Lower bounds from spin-reflection positivity for a 12-site piece of the square lattice in the Hubbard model

The sites, with one orbital each, lie on a square grid:

 1   2   3
 4   5   6   7
         8   9  10
        11  12

The 15 nearest-neighbour bonds are 1–2–3, 4–5–6–7, 8–9–10, 11–12, 1–4, 2–5, 3–6, 6–8, 7–9, 8–11 and 9–12. The Hamiltonian is H = −t Σ hᵢⱼ + U Σ nᵢ↑nᵢ↓, where hᵢⱼ = Σσ (c†ᵢσ cⱼσ + h.c.) hops along a bond. Here t = 1 and U = 3, so energies are in units of t.

E(M) is the lowest energy of this finite lattice model with 12 electrons and Sᶻ = M, that is, with total spin at least M. We certify these energies and the spin gap.

Bounds are rounded outwards (lower ones down, upper ones up), unless marked ≈. Differences and percentages come from the printed numbers, and errors marked < are rounded up.

Sites 1, 3, 5, 7, 8, 10 and 12 form one sublattice, against five in the other, and we start from half the difference, M = 1. Exchange particles and holes for the down spins, with a sign on one sublattice. A state becomes a 792×792 matrix W, indexed by the occupations a of seven up electrons and b of seven down holes. H acts as L(W) = TW + WT + D∘W, where T is the spinless hopping, ∘ multiplies entries, and D(a, b) = 21 − 3a·b. The cross term is minus a Gram matrix.

Replacing a Hermitian W by |W| can't raise that term and changes no other, so some lowest state has W₀ ⪰ 0 (Lieb). If W ≻ 0 and L(W) ⪰ eW, then E(1) tr(W₀W) = tr(W₀L(W)) ≥ e tr(W₀W). This matrix form of Barta's bound needs only 792×792 factorizations for 627,264 amplitudes. The one-electron levels are ±2.765, ±2.210, ±1.194, ±0.859, ±0.553 and 0 (twice). W = 1 has L(W) = 2T, so the lowest seven give e ≈ 2×(−7.581) = −15.162. The best determinant found gives −7.82625 and a converged Lanczos vector −8.66883. Errors below are measured from the latter, as shares of the correlation energy between the two, 0.84258.

The matrix exp(−βT) is a projected spin-density-wave state, and multiplying its entries by exp(−gD), a Gutzwiller factor, keeps it positive. With tr W² = 1 and δ = 10⁻⁷ added to the diagonal, the largest e and the Rayleigh quotient bracket E(1) (a dash is below −100):

β | g = 0 | g = 0.05 | g = 0.1 | g = 0.2 | g = 0.3
0.3 | [−10.8, −6.4] | [−11.2, −5.9] | [−11.6, −5.4] | [−12.3, −4.3] | [−12.9, −3.4]
0.5 | [−17.4, −7.6] | [−10.0, −7.4] | [−10.3, −7.1] | [−11.1, −6.1] | [−11.9, −4.9]
0.7 | [−63, −7.87] | [−16.1, −7.99] | [−9.57, −7.89] | [−10.4, −7.1] | [−11.2, −6.0]
1.5 | [–, −7.3] | [−48, −7.94] | [−18.3, −8.30] | [−10.6, −8.31] | [−10.6, −7.5]
3 | [–, −6.8] | [−63, −7.5] | [−31, −8.07] | [−18.7, −8.37] | [−15.3, −7.87]
10 | [–, −6.6] | [–, −7.4] | [−97, −7.91] | [−72, −8.27] | [−61, −7.85]

The best lower bound here, at β = 0.7 and g = 0.1, errs by 107%, and the best upper bound, at β = 3 and g = 0.2, by 35%. The latter state's own lower bound is worse than that of W = 1. Lanczos vectors grown from W = 1 needn't be positive, so δ is tuned for their lower bounds.

steps | least eigenvalue of W | δ | E(1) ≥ | error | E(1) ≤ | error
4 | −0.02 | 0.1 | −11.67 | 356% | −7.316 | 161%
8 | −0.008 | 0.03 | −10.04 | 163% | −8.363 | 36%
12 | −0.01 | 0.3 | −12.36 | 438% | −8.595 | 8.8%
16 | −0.01 | 0.3 | −12.96 | 509% | −8.6590 | 1.2%
24 | −8×10⁻⁵ | 0.001 | −9.76 | 130% | −8.66868 | 0.018%
32 | −2×10⁻⁶ | 3×10⁻⁵ | −8.760 | 11% | −8.66883 | <0.002%

After 107 Lanczos steps, W's eigenvalues begin 0.807, 0.262, 0.212, 0.179 and 0.169. With δ = 10⁻⁹ it proves −8.66884 ≤ E(1) ≤ −8.66883, in 6.5 s. Other sectors go the same way.

M | size of W | free electrons | E(M) ≥ | E(M) ≤ | E(M) − E(M − 1)
0 | 924 | −15.162 | −8.6689 | −8.6688 | –
1 | 792 | −15.162 | −8.6689 | −8.6688 | [−0.0001, 0.0001]
2 | 495 | −14.056 | −8.0736 | −8.0735 | [0.5952, 0.5954]
3 | 220 | −12.338 | −7.1652 | −7.1651 | [0.9083, 0.9085]
4 | 66 | −9.950 | −5.8278 | −5.8277 | [1.3373, 1.3375]
5 | 12 | −5.530 | −3.2369 | −3.2368 | [2.5908, 2.5910]
6 | 1 | 0.000 | 0.0000 | 0.0000 | [3.2368, 3.2369]

So E(1) belongs to a triplet, no state lies more than 0.0001 below it, and the lowest state of higher spin is 0.5952 to 0.5954 above it, against 1.106 for free electrons.